Consistent marginals for the spin-½ Heisenberg ladder with unequal legs, and with ring exchange

Each cell n ∈ ℤ has spins aₙ and bₙ of length ½ (ħ = 1), and

H = Σₙ [aₙ·aₙ₊₁ − bₙ·bₙ₊₁ + 0.5 aₙ·bₙ + 0.1 R(aₙ, bₙ, bₙ₊₁, aₙ₊₁)],

where R is the cyclic permutation of four spins plus its inverse. Bound the ground-state energy per cell, e, by requiring a cluster's density matrix to look translation invariant.

Gaps and percentages come from the printed, rounded numbers, unless stated otherwise.

On the consecutive sites a₁, b₁, a₂, b₂, a₃, b₃, a₄ (written a₁…a₄), sharing each term equally among its copies gives

K = (1/3) (a₁·a₂ + a₂·a₃ + a₃·a₄) − (1/2) (b₁·b₂ + b₂·b₃) + (1/6) (a₁·b₁ + a₂·b₂ + a₃·b₃) + (1/20) [R(a₁, b₁, b₂, a₂) + R(a₂, b₂, b₃, a₃)],

whose translates add up to H. The sectors of K begin at −0.765 for total spin ½ (14 multiplets), −0.88681 for 3/2 (14), −0.558 for 5/2 (6) and 0.325 for 7/2 (1). So e ≥ −0.8869 (bounds are verified and rounded outwards). Averaged over translations, the true state has the same reduced density matrix (marginal) on a₁…a₃ and a₂…a₄, and minimizing ⟨K⟩ under that condition raises the bound to −0.8312. To see what matters, each row below requires one more operator to have the same mean on all its copies in the cluster. Each was picked for its gain and simplicity, from up to 13 tried at that step.

operator | copies' means in the previous optimal density matrix | e ≥ | part of the full gain so far | lost if only this row is dropped (from unrounded values)
bₙ·aₙ₊₁ | 0.12, −0.12, 0.19 | −0.8651 | 39% | 3%
aₙ·aₙ₊₁ | −0.63, −0.30, −0.64 | −0.8428 | 79% | 35%
aₙ·bₙ | −0.19, −0.08, −0.08 | −0.8372 | 89% | 5%
(aₙ·aₙ₊₂)(bₙ·aₙ₊₁) | 0.008, 0.014 | −0.8353 | 93% | 3%
(aₙ·aₙ₊₂)(aₙ₊₁·bₙ₊₁) | −0.019, −0.009 | −0.8338 | 95% | 4%
(aₙ·aₙ₊₁)(bₙ·aₙ₊₂) | 0.050, 0.029 | −0.8332 | 96% | 2%
(aₙ·bₙ)(aₙ₊₁·aₙ₊₂) | 0.071, 0.076 | −0.8326 | 97% | 1%

The multipliers of these conditions add terms that cancel between translates. Rounded, they give the certificate

K′ = 0.4 a₁·a₂ + 0.46 a₂·a₃ + 0.14 a₃·a₄ − 0.5 b₁·b₂ − 0.5 b₂·b₃ − 0.06 a₁·b₁ + 0.43 a₂·b₂ + 0.13 a₃·b₃ + 0.05 R(a₁, b₁, b₂, a₂) + 0.05 R(a₂, b₂, b₃, a₃) − 0.04 b₁·a₂ − 0.05 b₂·a₃ + 0.09 b₃·a₄ − 0.37 (a₁·a₃)(b₁·a₂) + 0.37 (a₂·a₄)(b₂·a₃) − 0.31 (a₁·a₃)(a₂·b₂) + 0.31 (a₂·a₄)(a₃·b₃) + 0.15 (a₁·a₂)(b₁·a₃) − 0.15 (a₂·a₃)(b₂·a₄) − 0.23 (a₁·b₁)(a₂·a₃) + 0.23 (a₂·b₂)(a₃·a₄).

The sectors of K′ begin at −0.830 for total spin ½, −0.83332 for 3/2, −0.761 for 5/2 and 0.325 for 7/2. So e ≥ −0.8334. The last row's −0.8326 uses the multipliers before rounding, and the full −0.8312 uses all the conditions, in separate certificates.

Matrix-product states of bond dimension χ give e ≤ −0.750 (χ = 2), −0.775 (χ = 4) and −0.779 (χ = 8 to 32). The best product state found has −0.526, so the correlation energy is about 0.253. The table's three lower bounds impose no condition, equal means for the terms of H, and equal marginals. The gap from the third to −0.779 is given relative to the correlation energy.

best cluster tried of each length | states | no condition | terms of H | marginals | gap | time
a₁…b₂ | 16 | −1.125 | −1.125 | −1.125 | 137% | 0.02 s
a₁…a₃ | 32 | −0.911 | −0.859 | −0.858 | 31% | 0.02 s
a₁…b₃ | 64 | −0.931 | −0.852 | −0.852 | 29% | 0.04 s
a₁…a₄ | 128 | −0.8869 | −0.845 | −0.8312 | 21% | 0.05 s
b₁…a₅ | 256 | −0.889 | −0.845 | −0.831 | 21% | 0.05 s
a₁…a₅ | 512 | −0.857 | −0.813 | −0.810 | 12% | 0.1 s
a₁…b₅ | 1024 | −0.867 | −0.812 | −0.808 | 11% | 0.6 s
a₁…a₆ | 2048 | −0.838 | −0.805 | −0.800 | 8.3% | 4 s

Hence −0.800 ≤ e ≤ −0.779. The lower bound comes from the marginals on a₁…a₆, by a separate certificate that is not printed. On a₁…a₆, operators outside H close 19% of the gap left at −0.805.

uncertified mean (a selection) | optimum on 7 spins | on 11 | trial state
aₙ·aₙ₊₁ | −0.472 | −0.431 | −0.413
bₙ·bₙ₊₁ | 0.236 | 0.234 | 0.234
aₙ·bₙ | −0.091 | −0.115 | −0.119
R(aₙ, bₙ, bₙ₊₁, aₙ₊₁) | −0.777 | −0.765 | −0.739
bₙ·aₙ₊₁ | 0.020 | 0.002 | −0.001
(aₙ·aₙ₊₂)(bₙ·aₙ₊₁) | 0.012 | 0.014 | 0.014
(aₙ·aₙ₊₂)(aₙ₊₁·bₙ₊₁) | −0.012 | −0.008 | −0.007
(aₙ·aₙ₊₁)(bₙ·aₙ₊₂) | 0.039 | 0.059 | 0.057

The optimum has entropy 2.49 bits on a₁…a₄ but 2.76 on a₁…a₃, a drop that no translation-invariant state can have. On a₁…a₆ the drop is 0.15 bits.

With coefficient g on O = R(aₙ, bₙ, bₙ₊₁, aₙ₊₁), equal marginals within a₁…a₅ and freshly optimized trial states with χ ≤ 16 give:

g | e ≥ | e ≤ | product state | gap | ⟨O⟩ at the optimum | in the trial state
0.05 | −0.771 | −0.744 | −0.520 | 12% | −0.745 | −0.681
0.1 | −0.810 | −0.779 | −0.526 | 12% | −0.808 | −0.738
0.15 | −0.852 | −0.817 | −0.533 | 12% | −0.856 | −0.787
0.2 | −0.896 | −0.858 | −0.541 | 12% | −0.895 | −0.829
0.3 | −0.988 | −0.944 | −0.557 | 11% | −0.955 | −0.901